Rydberg blockade on a king's graph with vacancies (51 atoms), at detuning Δ = −1

51 atoms sit on a square grid of spacing 1 (dots are empty):
  1  2  3  .  4  5  .  6
  7  8  9 10  . 11 12 13
 14  . 15 16 17 18 19  .
 20 21 22  . 23 24 25  .
 26 27 28 29 30 31  . 32
  .  . 33 34 35 36  . 37
  . 38 39 40 41 42 43 44
 45 46 47 48 49 50 51  .
A radius of 1.6 blockades 136 pairs. No such pair may be doubly excited. In units of half the Rabi frequency, H = −Σ σˣᵢ − Δk on the allowed configurations, where k counts excited atoms and Δ = −1. Bound the lowest energy E₀.

Bounds, including those on Hψ/ψ, ⟨k⟩ and the cliques' levels, are rounded outwards (lower ones down, upper ones up). Widths come from the printed bounds.

Keeping the blockade only inside the cliques {1,2,7,8}, {3,9,10}, {4,5,11}, {6,12,13}, {14}, {15,16,22}, {17,18,23,24}, {19,25}, {20,21,26,27}, {28,29,33,34}, {30,31,35,36}, {32,37}, {38,45,46}, {39,40,47,48}, {41,42,49,50}, {43,44,51} enlarges the space, which can only lower the energy. Each clique is then a superatom whose drive grows as √size, with lowest level −(−1 + √(1 + 4×4))/2 > −1.562, −(−1 + √(1 + 4×3))/2 > −1.303, −(−1 + √(1 + 4×2))/2 = −1 and −(−1 + √(1 + 4×1))/2 > −0.619, so E₀ ≥ −7×1.562 − 6×1.303 − 2×1 − 0.619 = −21.371. Keeping it inside the larger parts {1…25} and {26…51}, with 14,109 and 17,838 states, certified diagonalization gives E₀ ≥ −9.160 − 9.424 = −18.584.

Off-diagonal elements are ≤ 0, so E₀ ≥ min Hψ/ψ for any ψ > 0 (Barta). The N(k) configurations with k excitations leave at most F(k) atoms free to be excited. Take ψ = 0.44ᵏ. Then Hψ/ψ (last column) is lowest for an excited set that leaves the most free:
k | N | F | −k/0.44 + k − 0.44F ≥
0 | 1 | 51 | −22.44
1 | 51 | 48 | −22.4
2 | 1139 | 45 | −22.35
3 | 14,721 | 42 | −22.3
4 | 122,631 | 39 | −22.26
5 | 694,399 | 36 | −22.21
6 | 2,748,560 | 33 | −22.16
7 | 7,708,484 | 30 | −22.11
8 | 15,377,318 | 27 | −22.07
9 | 21,739,785 | 24 | −22.02
10 | 21,554,794 | 22 | −22.41
11 | 14,723,180 | 19 | −22.36
12 | 6,742,045 | 16 | −22.32
13 | 1,985,893 | 12 | −21.83
14 | 352,176 | 8 | −21.34
15 | 33,315 | 4 | −20.86
16 | 1254 | 0 | −20.37
So this ψ gives E₀ ≥ −22.44. From above, ψ = 0.35ᵏ weights the rows by N×0.1225ᵏ, mostly k = 1 (5.6%), k = 2 (15.3%), k = 3 (24.3%), k = 4 (24.7%), k = 5 (17.2%), k = 6 (8.3%) and k = 7 (2.9%). The unrounded weights give ⟨k⟩ ≥ 3.706, so E₀ ≤ −(−1 + 2/0.35)⟨k⟩ ≤ −17.47.

Now let ψ be any function of k. Barta gives E₀ ≥ −22.17 if every ratio r(k) = ψ(k+1)/ψ(k) has F(k)r(k) ≤ 22.17 + k − k/r(k−1). Rounding each down:
  r(0) = 22.17/51 → 0.4347
  r(1) = (22.17 + 1 − 1/0.4347)/48 → 0.43478
  r(2) = (22.17 + 2 − 2/0.43478)/45 → 0.43488
  r(3) = (22.17 + 3 − 3/0.43488)/42 → 0.43503
  then 0.43526, 0.43562, 0.43625, 0.43747, 0.44011, 0.44669, 0.44468, 0.44384, 0.44582, 0.50085, 1.02718, 5.64172
and finally 22.17 + 16 − 16/5.64172 ≈ 35 ≥ 0. This is a tridiagonal eigenproblem with squared off-diagonals (k+1)F(k) = 51, 96, 135, 168, 195, 216, 231, 240, 243, 240, 242, 228, 208, 168, 120, 64. Rayleigh's upper bound replaces F(k) by its mean (k+1)N(k+1)/N(k), giving 51, 89.3, 116, 133, 142, 142, 137, 128, 115, 99.1, 82.7, 65.9, 49.8, 34.8, 21.3, 9.64.

Barta's and Rayleigh's bounds, each optimized separately, with parameters counted after symmetry and widths relative to the 17.49 that driving provably gains:
  ψ(k), from the two tridiagonal eigenvalues (16 parameters): [−22.17, −17.49], 27%
The larger parts do better from below, and narrow that to [−18.584, −17.49], 6.3%.

Elsewhere ψ(k) gives [−10.98, −9.87] at Δ = −4, [−29.63, −22.14] at Δ = 0, [−51.07, −38.34] at Δ = 2 and [−323.17, −320.48] at Δ = 20. For large Δ the ends approach −16Δ − 64/Δ and −16Δ − 9.64/Δ.